Six spin-½ electrons on Haldane's sphere at 2l = 7 with softened Coulomb repulsion in graphene's n = 1 level, total spin 0

N = 6 spin-½ electrons share the 8 orbitals of one Landau level on a sphere, a finite shell with l = 7/2. That is one flux quantum below the value 2l = 2 N − 4 of the Haldane–Rezayi ν = 1/2 state. With n_m the number of pairs of angular momentum 2l − m (spin triplets for odd m, singlets otherwise), and Haldane's pseudopotentials V_m as coefficients,
H = 0.3854 n₀ + 0.3526 n₁ + 0.3274 n₂ + 0.3083 n₃ + 0.2943 n₄ + 0.2846 n₅ + 0.2784 n₆ + 0.2755 n₇.
These are the rounded values for 1/√(r² + 4) (in units of e²/εℓ) in graphene's n = 1 level (equal parts of n = 0 and n = 1), with r the chord in magnetic lengths ℓ and radius √3. There is no neutralizing background. Bound the lowest energy E with total spin S = 0.

After allowing for any numerical error, bounds are rounded outwards (lower ones down, upper ones up), and the certificate's constant down. Gaps come from the printed numbers.

The 8 numbers n_m ≥ 0 sum to 15, of which S(S + 1)/2 + 3N(N − 2)/8 = 9 are triplets. Spread evenly over the pair states they give 4.9575, the mean energy of all 1,176 states with S = S_z = 0. The best S = 0 vector in 256 occupation states (60 ms) gives E ≤ 4.8000. Gaps to the upper bound are given as shares of the 0.1575 gained below that mean.

Minimizing ⟨H⟩ over mean n_m, under conditions that every state obeys, bounds E from below. The rank-k density multipole has the square G_k = 6 + 2 Σ R_k(m) n_m ≥ 0, where the 6j symbol in R_k(m) = 8(−1)^m{7/2 7/2 7−m; 7/2 7/2 k} makes it a polynomial in x = (7 − m)(8 − m)/31.5 − 1: R₁ = x, R₂ = (63 x² + 2 x − 21)/40. The spin density gives G′_k = 18 + 2 (Σ_triplet − 3 Σ_singlet) R_k n_m ≥ 0.
With G₁ alone, the minimum 4.7753 has n₁ = 9/11, n₂ = 6 and n₃ = 90/11, where R₁ ≈ 0.333, −0.048, −0.365 and G₁ = 0.
With G₁ and G₂ alone, the minimum 4.7926 has n₁ = 117/22, n₂ = 0.5, n₃ = 81/22 and n₄ = 5.5, where R₂ ≈ −0.333, −0.524, −0.333, 0.048 and G₁ = G₂ = 0.
Each row gives the bound, and the multipole that its minimum violates most (relative to its constant term), both from unrounded n_m.
conditions | E ≥ | gap | worst multipole | time
G_k, k ≤ 1 | 4.7753 | 16% | G₂ = −6.3 | <1 ms
G_k, k ≤ 2 | 4.7926 | 4.7% | G₄ = −1.1 | <1 ms
G_k, k ≤ 3 | 4.7926 | 4.7% | G₄ = −1.1 | <1 ms
G_k, k ≤ 4 | 4.7926 | 4.7% | G′₆ = −0.21 | <1 ms
all G_k, G′_k | 4.7926 | 4.7% | all ≥ 0 | 2 ms
Onsager's choice, subtracting the potential's own multipole expansion, gives 4.7917 (gap 5.3%).

A rounded certificate for the full linear program subtracts
0.03171 G₁ + 0.00276 G₂ + 0.00001 G′₆ − 0.00002 (triplets − 9)
from H, leaving the constant −0.207180 and pair energies ≥ 0.333304. So E ≥ 15·0.333304 − 0.207180 ≥ 4.7923. The best trial state's excess of 0.0077 over that sits, by unrounded values, in G₁ (53%) and G₂ (40%), with the other 7% in smaller terms. The unrounded certificate, which isn't printed, proves the stronger 4.7926.

For cubic O, O†O + OO† has no three-body part, so it constrains the n_m too. Its positivity for O = a†a†a† (T1: 16 blocks up to 3×3, 30 ms) leaves the bound as it is. Adding O = a†a†a (T2: 21 blocks up to 8×8, 70 ms) gives 4.7941 (gap 3.7%). In all, 4.7941 ≤ E ≤ 4.8000, with the lower bound from the run with T2, whose own certificate isn't printed.

The mean n_m at each optimum, and the structure factor from all the unrounded n_m (uncertified):
m | x | spread evenly | linear program | + T1, T2 | best trial
0 | 0.78 | 2.50 | 0 | 0.00 | 0.15
1 | 0.33 | 4.18 | 5.15 | 4.35 | 4.21
2 | −0.05 | 1.83 | 0.86 | 3.25 | 3.68
3 | −0.37 | 2.89 | 3.85 | 3.31 | 2.61
4 | −0.62 | 1.17 | 4.88 | 1.96 | 1.69
5 | −0.81 | 1.61 | 0 | 1.10 | 1.83
6 | −0.94 | 0.50 | 0.27 | 0.80 | 0.48
7 | −1.00 | 0.32 | 0 | 0.24 | 0.35
G_k/6 for k = 1, …, 7, linear program: 0, 0, 1.27, 0.02, 0.29, 1.37, 1.32.
+ T1, T2: 0.00, 0.08, 0.72, 0.89, 0.81, 0.93, 1.03.
Best trial: 0.02, 0.18, 0.63, 0.91, 1.07, 0.98, 0.80.

The same conditions, spin by spin:
S | E ≥ | E ≤
0 | 4.7941 | 4.8000
1 | 4.7941 | 4.7968
2 | 4.7943 | 4.8031
3 | 4.7958 | 4.8041
No spin is excluded for the ground state. A Zeeman term −B S_z forces S = 3 when B > 0.0098.